Cutting a 12-site piece of the triangular lattice into fragments: lower bounds in the attractive Hubbard model

The sites, with one orbital each, lie on a triangular grid:

   1   2
 3   4   5   6
       7   8   9  10
            11  12

The 21 nearest-neighbour bonds are 1–2, 3–4–5–6, 7–8–9–10, 11–12, 1–3, 1–4, 2–4, 2–5, 4–7, 5–7, 5–8, 6–8, 6–9, 8–11, 9–11, 9–12 and 10–12. The Hamiltonian is H = −Σ tᵢⱼhᵢⱼ + U Σ nᵢ↑nᵢ↓, where hᵢⱼ = Σσ (c†ᵢσ cⱼσ + h.c.) hops along a bond. The hopping tᵢⱼ is −2 on 4–7 and 6–9, and −1 on the other bonds, with U = −4.

We bound E₀, the lowest energy of this finite lattice model with 14 electrons, using interacting pieces of at most six sites.

Bounds are rounded outwards (lower ones down, upper ones up). Gaps and percentages come from the printed numbers.

From above, the best determinant found gives −38.662 and a Lanczos vector of spin 0 over 627,264 determinants gives E₀ ≤ −40.001, with a hopping energy of −18.1. For a lower bound, put xᵢ = nᵢ − 1 and qᵢ = xᵢ²/2. Since Σxᵢ = 2, the on-site terms equal −4Σqᵢ − 4, and any multiple μ(Σxᵢ − 2) can be subtracted. If H is cut into pieces, E₀ is at least the sum of their lowest eigenvalues, each taken over all electron numbers N and spins S (Anderson's bound).

Start with the bonds. Each term is shared equally among those of the 21 pieces that contain it. Here μ = 1.8, which leaves a constant of −0.4. Like pieces share a row.

piece | how many | N, S | energy ≥
h₁₂ − (4/3)(q₁ + q₂) − 0.6(x₁ + x₂) | 2 | 2, 0 | −2.775
h₁₃ − (4/3)q₁ − 2q₃ − 0.6x₁ − 0.9x₃ | 2 | 4, 0 | −3.167
h₁₄ − (4/3)q₁ − 0.8q₄ − 0.6x₁ − 0.36x₄ | 10 | 2, 0 | −2.627
h₃₄ − 2q₃ − 0.8q₄ − 0.9x₃ − 0.36x₄ | 2 | 2, 0 | −2.947
h₄₅ − 0.8(q₄ + q₅) − 0.36(x₄ + x₅) | 3 | 2, 0 | −2.440
2h₄₇ − 0.8q₄ − (4/3)q₇ − 0.36x₄ − 0.6x₇ | 2 | 2, 0 | −4.579

So E₀ ≥ −0.4 − 2×2.775 − 2×3.167 − 10×2.627 − 2×2.947 − 3×2.440 − 2×4.579 = −60.926. The pieces' ground states disagree: ⟨q₁⟩ is 0.319 in {1, 4} but 0.500 in {1, 3} (the symmetry-averaged trial state has 0.380). Moving a little of a term to the piece where it contributes the higher energy raises the sum.

The next table tunes the shares, then adds a free-electron piece that spans the whole graph (its minimum is −Σ|one-electron levels|), and then lets overlapping pieces trade terms Sᵢ·Sⱼ, xᵢxⱼ and longer hops that cancel in the sum. Each entry has its own tuned μ. A piece that lies inside a larger one is dropped.

pieces | how many | sites in each | equal | tuned | free piece | trades | gap/hopping energy | seconds
bonds | 21 | 2 | −60.89 | −59.44 | −46.16 | −46.16 | 34% | 1.2
stars (a site and its neighbours) | 4 | 6 | −41.88 | −40.92 | −40.92 | −40.77 | 4.2% | 6.5
connected triples | 40 | 3 | −52.01 | −48.23 | −44.68 | −43.92 | 22% | 4.6
triangles | 10 | 3 | −50.20 | −48.83 | −44.88 | −44.86 | 27% | 0.9
connected sets of four | 69 | 4 | −49.67 | −43.15 | −42.81 | −42.31 | 13% | 37
fused triangles (joined in pairs where they share a bond) | 9 | 4 | −45.30 | −43.44 | −42.91 | −42.67 | 15% | 1.4

For the stars, the three steps remove 51%, 0% and 8% of the equal shares' gap.

Here is a whole certificate on the stars, with the shares from the column “tuned” rounded. Here μ = 0.12, which leaves a constant of −3.76. Copies are images under the symmetry (1↔12, 2↔11, 3↔10, 4↔9, 5↔8, 6↔7). A piece's slack is its mean in the symmetry-averaged trial state less its bound.

piece | copies | N, S | energy ≥ | slack
h₁₂ + h₁₃ + h₁₄ + h₃₄ + 0.76h₂₄ + 0.45h₂₅ + 0.42h₄₅ + 1.04h₄₇ + 0.07h₅₇ − 4(q₁ + q₃) − 3.32q₂ − 3.35q₄ + 0.34q₅ − 0.48q₇ − 0.12(x₁ + x₃) − 0.01x₂ − 0.15x₄ − 0.09x₅ − 0.25x₇ | 2 | 6, 0 | −11.300 | 0.155
0.24h₂₄ + 0.55h₂₅ + 0.58h₄₅ + 0.96h₄₇ + 0.35h₅₆ + 0.88h₅₇ + 0.5h₅₈ + 0.05h₆₈ + 0.65h₇₈ − 0.68q₂ − 0.65q₄ − 3.8q₅ + 0.13q₆ − 3.65q₇ − 0.54q₈ − 0.11x₂ + 0.03x₄ + 0.04x₅ − 0.08x₆ + 0.21x₇ − 0.07x₈ | 2 | 7, 1/2 | −7.291 | 0.315

So E₀ ≥ −3.76 − 2×11.300 − 2×7.291 = −40.942. The slacks of all copies add up to 0.940, which is this certificate's gap up to rounding, and 67% of that lies in the piece on {2, 4, 5, 6, 7, 8} and its image. The best entry in the table of all the cuts gives −40.77 ≤ E₀ ≤ −40.001.